From DQG towards DQG+T1+T2, one inequality at a time: Sb₂⁻, (5e, 4o)

The bond length is set to 2.58 Å. H is the Coulomb Hamiltonian of 5 electrons in the 4 natural orbitals of a ²B₃g CASSCF/def2-TZVP (core potential on Sb) solution, with 21 inner orbitals (6 ag, 1 b₁g, 2 b₂g, 2 b₃g, 1 au, 5 b₁u, 2 b₂u, 2 b₃u) kept full. This finite model is defined by its integrals in double precision, and its lower bounds say nothing about the continuum.

Orbitals (D2h labels; main atomic weights):
1 (b₂u), 2 (b₃u): π; Sb 5p 99%
3 (b₃g): π*; Sb 5p 97%
4 (b₂g): π*; Sb 5p 99%

The determinant Φ with occupations |2210⟩ and unpaired spins up lies at −478.5668 hartree. E is H's lowest doublet eigenvalue, in millihartree (mEh) from there, and −E will be called the correlation energy. Starting from the DQG lower bound, how much does each short violated inequality of type T1 or T2 buy?

Energy bounds are rounded outwards (lower ones down, upper ones up). The gaps and percentages that follow come from the printed numbers, and are rounded up where marked ≤.

⟨H⟩ is linear in the one- and two-electron density matrices (the moments), so its minimum under conditions that every state obeys is a lower bound, here certified in interval arithmetic. The minimizing moments are called the optimum. With annihilators a, occupations n = a†a and their total N, ⟨B†B⟩ ≥ 0 for any linear combination B of monomials aa (D), a†a† (Q) or a†a (G). For aaa (T1) or a†aa (T2), the three-electron terms cancel in ⟨B†B + BB†⟩ ≥ 0. With S_z = S = 1/2, the sum rules are ⟨X(N↑ − 3)⟩ = ⟨X(N↓ − 2)⟩ = ⟨XS₊⟩ = 0 for X = 1 or a†a.

Full CI (5 ²B₃g functions) gives a state Ψ with the leading weights |2210⟩ 0.9059, |2012⟩ 0.0586, |1121⟩ 0.0342, |0212⟩ 0.0011 and occupations 1.963, 1.848, 1.034, 0.154. Ψ proves E ≤ −34.1033 and is numerically exact, so a lower bound's gap to that is its own slack. DQG gives E ≥ −36.36, a gap of 6.6% of the correlation energy, and DQG+T1+T2 gives E ≥ −34.1034 (≤ 0.00030%, in 0.1 s). Each step below finds a few monomials that expose a violation in the last optimum, imposes the condition on all their combinations (a small block of its matrix), and minimizes again. Progress is given as a share of the way from DQG to DQG+T1+T2. Moments are uncertified, and those of the DQG optimum include the occupations 1.947, 1.828, 1.042, 0.183.

Step 1. The optimum violates T1 on orbitals 1, 2 [π] and 3, 4 [π*]. Take B₁ = a₂↓a₂↑a₁↓ and B₂ = a₄↓a₃↓a₂↑ (braces are anticommutators).
rounded mean of | Ψ | DQG
{B₁†, B₁} = n₁↓n₂↑n₂↓ + (1−n₁↓)(1−n₂↑)(1−n₂↓) = 1 − n₁↓ − n₂↑ − n₂↓ + n₁↓n₂↑ + n₁↓n₂↓ + n₂↑n₂↓ | 0.906 | 0.895
{B₂†, B₂} = n₂↑n₃↓n₄↓ + (1−n₂↑)(1−n₃↓)(1−n₄↓) | 0.009 | 0.008
{B₁†, B₂} = −[n₂↑ + (1−n₂↑)]a†₁↓a†₂↓a₄↓a₃↓ = −a†₁↓a†₂↓a₄↓a₃↓ | 0.090 | 0.118
In the last column the cross term's size exceeds the Cauchy–Schwarz limit √(0.895×0.008) = 0.085. For B = B₁ − 6B₂, ⟨B†B + BB†⟩ = 0.895 + 36×0.008 − 12×0.118 = −0.233, against 0.150 in Ψ. Then E ≥ −36.19, up by 0.17, and 7.5% of the way.

Step 2. The optimum violates T2 on orbitals 1, 2 [π] and 3, 4 [π*]. Take B₁ = a†₃↓a₂↓a₂↑ and B₂ = a†₁↓a₄↑a₂↓.
rounded mean of | Ψ | after step 1
{B₁†, B₁} = n₂↑n₂↓(1−n₃↓) + (1−n₂↑)(1−n₂↓)n₃↓ = n₃↓ + n₂↑n₂↓ − n₂↑n₃↓ − n₂↓n₃↓ | 0.907 | 0.897
{B₂†, B₂} = (1−n₁↓)n₂↓n₄↑ + n₁↓(1−n₂↓)(1−n₄↑) | 0.023 | 0.022
{B₁†, B₂} = [n₂↓ + (1−n₂↓)]a†₁↓a†₂↑a₄↑a₃↓ = a†₁↓a†₂↑a₄↑a₃↓ | −0.142 | −0.162
In the last column the cross term's size exceeds the Cauchy–Schwarz limit √(0.897×0.022) = 0.140. For B = B₁ + 5B₂, ⟨B†B + BB†⟩ = 0.897 + 25×0.022 − 10×0.162 = −0.173, against 0.062 in Ψ. Then E ≥ −36.04, up by 0.15, and 14% of the way.

Step 3. The optimum violates T2 on orbitals 1, 2 [π] and 3, 4 [π*]. Take B₁ = a†₁↓a₄↓a₄↑ and B₂ = a†₃↓a₄↓a₂↑.
rounded mean of | Ψ | after step 2
{B₁†, B₁} = (1−n₁↓)n₄↑n₄↓ + n₁↓(1−n₄↑)(1−n₄↓) = n₁↓ − n₁↓n₄↑ − n₁↓n₄↓ + n₄↑n₄↓ | 0.907 | 0.884
{B₂†, B₂} = n₂↑(1−n₃↓)n₄↓ + (1−n₂↑)n₃↓(1−n₄↓) | 0.023 | 0.024
{B₁†, B₂} = −[n₄↓ + (1−n₄↓)]a†₃↓a†₄↑a₂↑a₁↓ = −a†₃↓a†₄↑a₂↑a₁↓ | 0.142 | 0.158
In the last column the cross term's size exceeds the Cauchy–Schwarz limit √(0.884×0.024) = 0.146. For B = B₁ − 5B₂, ⟨B†B + BB†⟩ = 0.884 + 25×0.024 − 10×0.158 = −0.096, against 0.062 in Ψ. Then E ≥ −35.93, up by 0.11, and 19% of the way.

Step 4. The optimum violates T1 on orbitals 1, 2 [π] and 3, 4 [π*]. Take B₁ = a₂↓a₂↑a₁↓, B₂ = a₄↓a₄↑a₁↓ and B₃ = a₄↓a₃↓a₂↑.
rounded mean of | Ψ | after step 3
{B₁†, B₁} = n₁↓n₂↑n₂↓ + (1−n₁↓)(1−n₂↑)(1−n₂↓) = 1 − n₁↓ − n₂↑ − n₂↓ + n₁↓n₂↑ + n₁↓n₂↓ + n₂↑n₂↓ | 0.9059 | 0.8946
{B₂†, B₂} = n₁↓n₄↑n₄↓ + (1−n₁↓)(1−n₄↑)(1−n₄↓) | 0.0587 | 0.0591
{B₃†, B₃} = n₂↑n₃↓n₄↓ + (1−n₂↑)(1−n₃↓)(1−n₄↓) | 0.0089 | 0.0157
{B₁†, B₂} = [n₁↓ + (1−n₁↓)]a†₂↑a†₂↓a₄↓a₄↑ = a†₂↑a†₂↓a₄↓a₄↑ | −0.2305 | −0.2291
{B₁†, B₃} = −[n₂↑ + (1−n₂↑)]a†₁↓a†₂↓a₄↓a₃↓ = −a†₁↓a†₂↓a₄↓a₃↓ | 0.0898 | 0.1185
{B₂†, B₃} = [n₄↓ + (1−n₄↓)]a†₁↓a†₄↑a₃↓a₂↑ = a†₁↓a†₄↑a₃↓a₂↑ | −0.0229 | −0.0246
For B = B₁ + 3B₂ − 3B₃, the last column gives ⟨B†B + BB†⟩ = 0.8946 + 9×0.0591 + 9×0.0157 − 6×0.2291 − 6×0.1185 + 18×0.0246 = −0.0750, against 0.0047 in Ψ. Then E ≥ −35.72, up by 0.21, and 28% of the way.

Step 5. The optimum violates T1 on orbitals 1, 2 [π] and 3, 4 [π*]. Take B₁ = a₂↓a₁↓a₁↑ and B₂ = a₄↑a₃↓a₁↓.
rounded mean of | Ψ | after step 4
{B₁†, B₁} = n₁↑n₁↓n₂↓ + (1−n₁↑)(1−n₁↓)(1−n₂↓) = 1 − n₁↑ − n₁↓ − n₂↓ + n₁↑n₁↓ + n₁↑n₂↓ + n₁↓n₂↓ | 0.9059 | 0.8979
{B₂†, B₂} = n₁↓n₃↓n₄↑ + (1−n₁↓)(1−n₃↓)(1−n₄↑) | 0.0030 | 0.0001
{B₁†, B₂} = −[n₁↓ + (1−n₁↓)]a†₁↑a†₂↓a₄↑a₃↓ = −a†₁↑a†₂↓a₄↑a₃↓ | −0.0524 | −0.0554
For B = B₁ + 10B₂, the last column gives ⟨B†B + BB†⟩ = 0.8979 + 100×0.0001 − 20×0.0554 = −0.2001, against 0.1579 in Ψ. Then E ≥ −35.65, up by 0.07, and 31% of the way.

Step 6. The optimum violates T1 on orbitals 1, 2 [π] and 3, 4 [π*]. Take B₁ = a₄↓a₄↑a₃↓ and B₂ = a₄↓a₂↓a₁↑.
rounded mean of | Ψ | after step 5
{B₁†, B₁} = n₃↓n₄↑n₄↓ + (1−n₃↓)(1−n₄↑)(1−n₄↓) = 1 − n₃↓ − n₄↑ − n₄↓ + n₃↓n₄↑ + n₃↓n₄↓ + n₄↑n₄↓ | 0.9059 | 0.8483
{B₂†, B₂} = n₁↑n₂↓n₄↓ + (1−n₁↑)(1−n₂↓)(1−n₄↓) | 0.0030 | 0.0006
{B₁†, B₂} = [n₄↓ + (1−n₄↓)]a†₃↓a†₄↑a₂↓a₁↑ = a†₃↓a†₄↑a₂↓a₁↑ | 0.0524 | 0.0531
For B = B₁ − 11B₂, the last column gives ⟨B†B + BB†⟩ = 0.8483 + 121×0.0006 − 22×0.0531 = −0.2473, against 0.1161 in Ψ. Then E ≥ −35.60, up by 0.05, and 34% of the way.

Step 7. The optimum violates T1 on orbitals 1, 2 [π] and 3, 4 [π*]. Take B₁ = a₂↓a₂↑a₁↓, B₂ = a₄↑a₃↓a₂↓ and B₃ = a₄↓a₃↓a₂↑.
rounded mean of | Ψ | after step 6
{B₁†, B₁} = n₁↓n₂↑n₂↓ + (1−n₁↓)(1−n₂↑)(1−n₂↓) = 1 − n₁↓ − n₂↑ − n₂↓ + n₁↓n₂↑ + n₁↓n₂↓ + n₂↑n₂↓ | 0.9059 | 0.8984
{B₂†, B₂} = n₂↓n₃↓n₄↑ + (1−n₂↓)(1−n₃↓)(1−n₄↑) | 0.0223 | 0.0236
{B₃†, B₃} = n₂↑n₃↓n₄↓ + (1−n₂↑)(1−n₃↓)(1−n₄↓) | 0.0089 | 0.0152
{B₁†, B₂} = [n₂↓ + (1−n₂↓)]a†₁↓a†₂↑a₄↑a₃↓ = a†₁↓a†₂↑a₄↑a₃↓ | −0.1422 | −0.1468
{B₁†, B₃} = −[n₂↑ + (1−n₂↑)]a†₁↓a†₂↓a₄↓a₃↓ = −a†₁↓a†₂↓a₄↓a₃↓ | 0.0898 | 0.1137
{B₂†, B₃} = [n₃↓ + (1−n₃↓)]a†₂↓a†₄↑a₄↓a₂↑ = a†₂↓a†₄↑a₄↓a₂↑ | −0.0141 | −0.0142
For B = B₁ + 3B₂ − 3B₃, the last column gives ⟨B†B + BB†⟩ = 0.8984 + 9×0.0236 + 9×0.0152 − 6×0.1468 − 6×0.1137 + 18×0.0142 = −0.0598, against 0.0485 in Ψ. Then E ≥ −35.41, up by 0.19, and 42% of the way.

Step 8. The optimum violates T1 on orbitals 1, 2 [π] and 3, 4 [π*]. Take B₁ = a₄↓a₁↓a₁↑ and B₂ = a₃↓a₂↑a₁↓.
rounded mean of | Ψ | after step 7
{B₁†, B₁} = n₁↑n₁↓n₄↓ + (1−n₁↑)(1−n₁↓)(1−n₄↓) = 1 − n₁↑ − n₁↓ − n₄↓ + n₁↑n₁↓ + n₁↑n₄↓ + n₁↓n₄↓ | 0.0587 | 0.0567
{B₂†, B₂} = n₁↓n₂↑n₃↓ + (1−n₁↓)(1−n₂↑)(1−n₃↓) | 0.0030 | 0.0009
{B₁†, B₂} = −[n₁↓ + (1−n₁↓)]a†₁↑a†₄↓a₃↓a₂↑ = −a†₁↑a†₄↓a₃↓a₂↑ | 0.0133 | 0.0160
For B = B₁ − 3B₂, the last column gives ⟨B†B + BB†⟩ = 0.0567 + 9×0.0009 − 6×0.0160 = −0.0312, against 0.0059 in Ψ. Then E ≥ −35.25, up by 0.16, and 49% of the way.

Some later steps, taken in the same way:
step | type | the block's lowest eigenvalue | E ≥ | of the way | gap over −E
10 | T1 | −0.0036 | −35.20 | 51% | 3.2%
15 | T1 | −0.00062 | −35.11 | 55% | 3.0%
20 | T1 | −0.00029 | −35.04 | 58% | 2.7%
30 | T1 | −0.00016 | −34.98 | 61% | 2.6%
40 | T1 | −0.000023 | −34.97 | 62% | 2.5%

At step 10, withdrawing the block of step 1, 2, 3, 4, 5, 6, 7 or 8 would cost under 0.01, under 0.01, under 0.01, 0.14, under 0.01, 0.06, 0.36 or 0.08 mEh. After step 40, the whole matrices still have an eigenvalue of −0.00021 in T1 and −0.0058 in T2.